A particle in a polyiamond of 39 triangles

·· ·· ·· ▼A ▲B ·· ▲C ·· ·· ·· ·· ·· ··
·· ▲D ▼E ▲F ▼G ▲H ▼I ▲J ▼K ·· ·· ·· ··
▲L ▼M ▲N ▼O ▲P ▼Q ▲R ▼S ▲T ▼U ▲V ▼W ▲X
▼Y ▲Z ▼a ▲b ▼c ▲d ▼e ·· ▼f ▲g ·· ·· ··
·· ▼h ▲i ▼j ·· ▼k ▲l ▼m ·· ·· ·· ·· ··

These equilateral triangles of side 1 are joined along their common edges. Bound the lowest eigenvalue λ₁ of the continuum −∇² with hard walls. Which corners limit the accuracy?

Bounds are rounded outwards (lower ones down, upper ones up), and the tabulated levels μ are rounded down. Gaps come from the printed bounds.

The area is 39√3/4, so Faber–Krahn gives λ₁ ≥ 1.075. Along the three lattice directions, chord lengths ℓ are at most (7, 5, 4) in P and Q; (7, 4, 4) in O, R and S; (5, 4, 4) in H, I and c. Each chord costs at least π²/ℓ², |∇ψ|² is 2/3 of the three squared derivatives' sum, and no triangle, listed or not, has a smaller Σ1/ℓ² than the first, so λ₁ ≥ (2π²/3)(1/49 + 1/25 + 1/16) ≥ 0.8087.

Crouzeix–Raviart functions are linear on each triangle and match only at edge midpoints. Their lowest level μ obeys μu = 16u − 4s, where s sums u over the other edges of an edge's two triangles. By Collatz–Wielandt, the largest s/u for any positive u on the 45 inner edges bounds μ from below:

edge | u | s | s/u ≤
AB | 11 | 40 | 3.637
BG | 40 | 11 + 65 + 70 = 146 | 3.650
CI | 31 | 64 + 46 = 110 | 3.549
DE | 22 | 31 + 46 = 77 | 3.500
DM | 31 | 22 + 30 + 61 = 113 | 3.646
EF | 46 | 22 + 65 + 81 = 168 | 3.653
FG | 65 | 40 + 46 + 81 + 70 = 237 | 3.647
FO | 81 | 46 + 65 + 86 + 98 = 295 | 3.642
GH | 70 | 40 + 65 + 64 + 86 = 255 | 3.643
HI | 64 | 31 + 70 + 86 + 46 = 233 | 3.641
HQ | 86 | 70 + 64 + 98 + 81 = 313 | 3.640
IJ | 46 | 31 + 64 + 26 + 47 = 168 | 3.653
JK | 26 | 46 + 47 = 93 | 3.577
JS | 47 | 46 + 26 + 60 + 39 = 171 | 3.639
LM | 30 | 31 + 16 + 61 = 108 | 3.600
LY | 16 | 30 + 26 = 56 | 3.500
MN | 61 | 31 + 30 + 86 + 74 = 221 | 3.623
NO | 86 | 81 + 61 + 74 + 98 = 314 | 3.652
Na | 74 | 61 + 86 + 53 + 67 = 267 | 3.609
OP | 98 | 81 + 86 + 98 + 92 = 357 | 3.643
PQ | 98 | 86 + 98 + 92 + 81 = 357 | 3.643
Pc | 92 | 98 + 98 + 74 + 66 = 336 | 3.653
QR | 81 | 86 + 98 + 60 + 50 = 294 | 3.630
RS | 60 | 47 + 81 + 50 + 39 = 217 | 3.617
Re | 50 | 81 + 60 + 41 = 182 | 3.640
ST | 39 | 47 + 60 + 17 + 17 = 141 | 3.616
TU | 17 | 39 + 17 + 6 = 62 | 3.648
Tf | 17 | 39 + 17 + 5 = 61 | 3.589
UV | 6 | 17 + 2 = 19 | 3.167
VW | 2 | 6 + 1 = 7 | 3.500
WX | 1 | 2 | 2.000
YZ | 26 | 16 + 53 + 25 = 94 | 3.616
Za | 53 | 74 + 26 + 25 + 67 = 192 | 3.623
Zh | 25 | 26 + 53 + 11 = 90 | 3.600
ab | 67 | 74 + 53 + 74 + 43 = 244 | 3.642
bc | 74 | 92 + 67 + 43 + 66 = 268 | 3.622
bj | 43 | 67 + 74 + 15 = 156 | 3.628
cd | 66 | 92 + 74 + 41 + 33 = 240 | 3.637
de | 41 | 50 + 66 + 33 = 149 | 3.635
dk | 33 | 66 + 41 + 10 = 117 | 3.546
fg | 5 | 17 | 3.400
hi | 11 | 25 + 15 = 40 | 3.637
ij | 15 | 43 + 11 = 54 | 3.600
kl | 10 | 33 + 3 = 36 | 3.600
lm | 3 | 10 | 3.334

So μ ≥ 16 − 4×84/23 = 32/23, from EF, IJ and Pc. Liu's bound 1/λ₁ ≤ 1/μ + (0.1893h)² allows for what such functions miss on triangles of side h. With h = 1 it gives λ₁ ≥ 1.325. From above, take a continuous piecewise linear ψ with these values on the lattice with h = 1/2, where dots lie on the wall:

             ·   ·   ·       ·
               ·   1   ·   ·   ·
         ·   ·   ·   4   ·   2   ·   ·   ·
       ·   5   8   9   9   7   5   2   ·
     ·   7  12  15  15  13   9   4   ·   ·   ·   ·   ·
   ·   6  13  17  18  16  12   6   2   1   0   0   0   ·
 ·   4  10  15  17  16  12   7   ·   1   ·   ·   ·   ·   ·
   ·   6  11  13  12   9   6   ·   ·   0   ·
     ·   5   8   7   ·   3   ·   ·   ·   ·   ·
       ·   3   3   ·   ·   1   0   ·
         ·   ·   ·       ·   ·   ·

With Σψ² = 4351 and Σψψ′ = 11569 over neighbouring pairs, λ₁ ≤ 32(13053 − 11569)/(13053 + 11569) ≤ 1.929. On finer meshes, the same two methods give:

h | edges | μ | lower | upper | gap/upper | time
1/2 | 207 | 1.635 | 1.611 | 1.916 | 16% | 10 ms
1/4 | 882 | 1.7066 | 1.700 | 1.818 | 6.5% | 20 ms
1/8 | 3636 | 1.736 | 1.734 | 1.782 | 2.7% | 50 ms
1/16 | 14760 | 1.7486 | 1.748 | 1.768 | 1.1% | 0.7 s (also bounding λ₂ to λ₅)

The finest mesh also proves λ₂ ≥ ρ = 3.43. For a normalized trial state u of energy Λ < ρ and a field σ with div σ = −Λu, let η² = ∫|σ − ∇u|². Lehmann–Goerisch gives 1/λ₁ ≤ 1/Λ + ρη²/(Λ²(ρ − Λ)).

degree | triangles | η² | lower | upper Λ | gap/upper | time
2 | 156 | 0.037 | 1.710 | 1.784 | 4.1% | 10 ms
4 | 156 | 0.0097 | 1.744 | 1.764 | 1.1% | 20 ms
2 | 348, graded | 0.0048 | 1.7521 | 1.7620 | 0.56% | 20 ms
4 | 540, graded | 4.5×10⁻⁵ | 1.757740 | 1.7578333 | 0.0053% | 70 ms

At a corner of angle θ, ψ grows as r to the power 180°/θ. With degree 4 and no grading, the small triangles that touch singular corners hold these shares of η²:

corner shared by | angle | exponent | share
bcdjk | 300° | 3/5 | 37.0%
BCGHI | 300° | 3/5 | 23.1%
ABEFG | 300° | 3/5 | 18.5%
RSTef | 300° | 3/5 | 11.3%
JKSTU | 300° | 3/5 | 5.0%
deklm | 300° | 3/5 | 3.4%
CIJK | 240° | 3/4 | 1.0%
TUVfg | 300° | 3/5 | 0.3%
the other nine together | – | – | 0.1%

The rest of the mesh holds 0.3%.